Low levels of a sum of two powers in two dimensions, bounded by tangent power laws

In the continuum in two dimensions, H = −∇² + V(r) (ħ = 1, mass ½), with V(r) = r + √r. A level (n,ℓ) has n radial nodes and angular momentum ℓ. Bound (0,0), (0,1), (1,0), (0,3), (1,2), (0,4), (2,1), (1,3) and (3,0), with errors relative to each level's kinetic energy.

Bounds are rounded outwards (lower ones down, upper ones up). Errors and gaps come from the printed numbers.

Here V′ = 0.5/√r + 1 is positive, and V″ = −0.25/r^(3/2). If V is a convex function of h(r), each tangent c + a h lies below V and bounds every level from below, by min–max. Concavity gives upper bounds. Any contact radius t is valid. The tables round the best t, and give the tangent's a and c, the level in the potential a h, and the bound that results. Errors are measured from the middle of the node count's intervals, in the last table.

For h = −1/r, rV″ + 2V′ = 0.75/√r + 2 is positive, so V is convex in h. Then a = 0.5t^(3/2) + t² and c = 1.5√t + 2t. The Coulomb levels give E ≥ c − 0.25a²/N², with N = n + ℓ + 0.5. This is best where t³V′ = 0.5t^(5/2) + t³ equals 2N².
level | N | t | a | c | level of a h | lower | error
(0,0) | 0.5 | 0.68 | 0.74277 | 2.5969 | −0.5517 | 2.045 | 92%
(0,1) | 1.5 | 1.47 | 3.052 | 4.759 | −1.035 | 3.72 | 40%
(1,0) | 1.5 | 1.47 | 3.052 | 4.759 | −1.035 | 3.72 | 96%
(0,3) | 3.5 | 2.7 | 9.50828 | 7.8648 | −1.8450 | 6.01 | 19%
(1,2) | 3.5 | 2.7 | 9.50828 | 7.8648 | −1.8450 | 6.01 | 51%
(0,4) | 4.5 | 3.2 | 13.10 | 9.083 | −2.119 | 6.96 | 15%
(2,1) | 3.5 | 2.7 | 9.50828 | 7.8648 | −1.8450 | 6.01 | 76%
(1,3) | 4.5 | 3.2 | 13.10 | 9.083 | −2.119 | 6.96 | 41%
(3,0) | 3.5 | 2.7 | 9.50828 | 7.8648 | −1.8450 | 6.01 | 97%

For h = r², rV″ − V′ = −0.75/√r − 1 is negative, so V is concave in h. Then a = 0.25/t^(3/2) + 0.5/t and c = 0.75√t + 0.5t. The oscillator gives E ≤ c + M√a, with M = 4n + 2ℓ + 2. This is best where t³V′ = 0.5t^(5/2) + t³ equals 0.5M².
level | M | t | a | c | level of a h | upper | error
(0,0) | 2 | 1.11 | 0.66422 | 1.3452 | 1.6300 | 2.976 | 32%
(0,1) | 4 | 1.8 | 0.3813 | 1.906 | 2.470 | 4.38 | 16%
(1,0) | 6 | 2.4 | 0.2756 | 2.362 | 3.150 | 5.52 | 26%
(0,3) | 8 | 2.9 | 0.2230 | 2.727 | 3.778 | 6.51 | 7.8%
(1,2) | 10 | 3.4 | 0.18694 | 3.083 | 4.324 | 7.41 | 17%
(0,4) | 10 | 3.4 | 0.18694 | 3.083 | 4.324 | 7.41 | 6.2%
(2,1) | 12 | 3.9 | 0.1607 | 3.431 | 4.810 | 8.25 | 22%
(1,3) | 12 | 3.9 | 0.1607 | 3.431 | 4.810 | 8.25 | 15%
(3,0) | 14 | 4.3 | 0.1443 | 3.705 | 5.318 | 9.03 | 24%

For h = √r, rV″ + V′/2 = 0.5 is positive, so V is convex in h. Then a = 1 + 2√t and c = −t. By scaling, E ≥ c + ε a^(4/5), where ε is a node-count bound for −∇² + √r.
level | ε | t | a | c | level of a h | lower | error
(0,0) | 1.5157 | 0.95 | 2.9494 | −0.9500 | 3.6008 | 2.650 | 11%
(0,1) | 2.0862 | 1.67 | 3.58457 | −1.6700 | 5.7930 | 4.123 | 5.9%
(1,0) | 2.3827 | 2.1 | 3.8983 | −2.100 | 7.076 | 4.97 | 11%
(0,3) | 2.8118 | 2.8 | 4.34664 | −2.8000 | 9.1098 | 6.309 | 3.1%
(1,2) | 2.9914 | 3.1 | 4.5214 | −3.100 | 10.002 | 6.90 | 7.5%
(0,4) | 3.0874 | 3.3 | 4.63318 | −3.3000 | 10.5268 | 7.226 | 2.5%
(2,1) | 3.1707 | 3.5 | 4.7417 | −3.500 | 11.013 | 7.51 | 10%
(1,3) | 3.242 | 3.6 | 4.7947 | −3.600 | 11.361 | 7.76 | 6.3%
(3,0) | 3.3519 | 3.8 | 4.8987 | −3.8000 | 11.9497 | 8.14 | 12%

For h = r, V″ = −0.25/r^(3/2) is negative, so V is concave in h. Then a = 0.5/√t + 1 and c = 0.5√t. By scaling, E ≤ c + ε a^(2/3), where ε is a node-count bound for −∇² + r.
level | ε | t | a | c | level of a h | upper | error
(0,0) | 1.7373 | 1.01 | 1.4975 | 0.5025 | 2.2740 | 2.777 | 5.5%
(0,1) | 2.8721 | 1.72 | 1.38125 | 0.6557 | 3.5622 | 4.218 | 2.2%
(1,0) | 3.6703 | 2.2 | 1.3371 | 0.7416 | 4.4546 | 5.197 | 4.0%
(0,3) | 4.6582 | 2.8 | 1.29881 | 0.8367 | 5.5452 | 6.382 | 0.88%
(1,2) | 5.263 | 3.2 | 1.2795 | 0.8944 | 6.2029 | 7.098 | 2.1%
(0,4) | 5.4291 | 3.3 | 1.27524 | 0.9083 | 6.3844 | 7.293 | 0.66%
(2,1) | 5.8672 | 3.6 | 1.26352 | 0.9487 | 6.8573 | 7.806 | 2.8%
(1,3) | 5.9858 | 3.7 | 1.25994 | 0.9618 | 6.9827 | 7.945 | 1.6%
(3,0) | 6.4741 | 4 | 1.2500 | 1.0000 | 7.5125 | 8.513 | 3.1%

A validated node count gives the true levels. They are shown with the gap between the best bounds above, the uncertified kinetic energy and mean radius, and the local power 1 + rV″/V′ there:
level | E between | envelope gap | ⟨T⟩ | ⟨r⟩ | power
(0,0) | 2.7353 and 2.7354 | 17% | 0.751 | 1.02 | 0.83
(0,1) | 4.1923 and 4.1924 | 8.1% | 1.18 | 1.72 | 0.86
(1,0) | 5.1383 and 5.1384 | 15% | 1.47 | 2.23 | 0.87
(0,3) | 6.3658 and 6.3659 | 4.0% | 1.84 | 2.85 | 0.89
(1,2) | 7.0547 and 7.0548 | 9.6% | 2.06 | 3.24 | 0.89
(0,4) | 7.2789 and 7.2790 | 3.2% | 2.12 | 3.34 | 0.89
(2,1) | 7.7432 and 7.7433 | 13% | 2.27 | 3.63 | 0.90
(1,3) | 7.9068 and 7.9069 | 8.0% | 2.32 | 3.70 | 0.90
(3,0) | 8.4360 and 8.4361 | 15% | 2.49 | 4.02 | 0.90

Of the eight steps between these levels in order of energy, the envelopes prove (0,0) < (0,1), (0,1) < (1,0), (1,0) < (0,3), (0,3) < (1,2), (1,2) < (0,4), (0,4) < (2,1) and (1,3) < (3,0).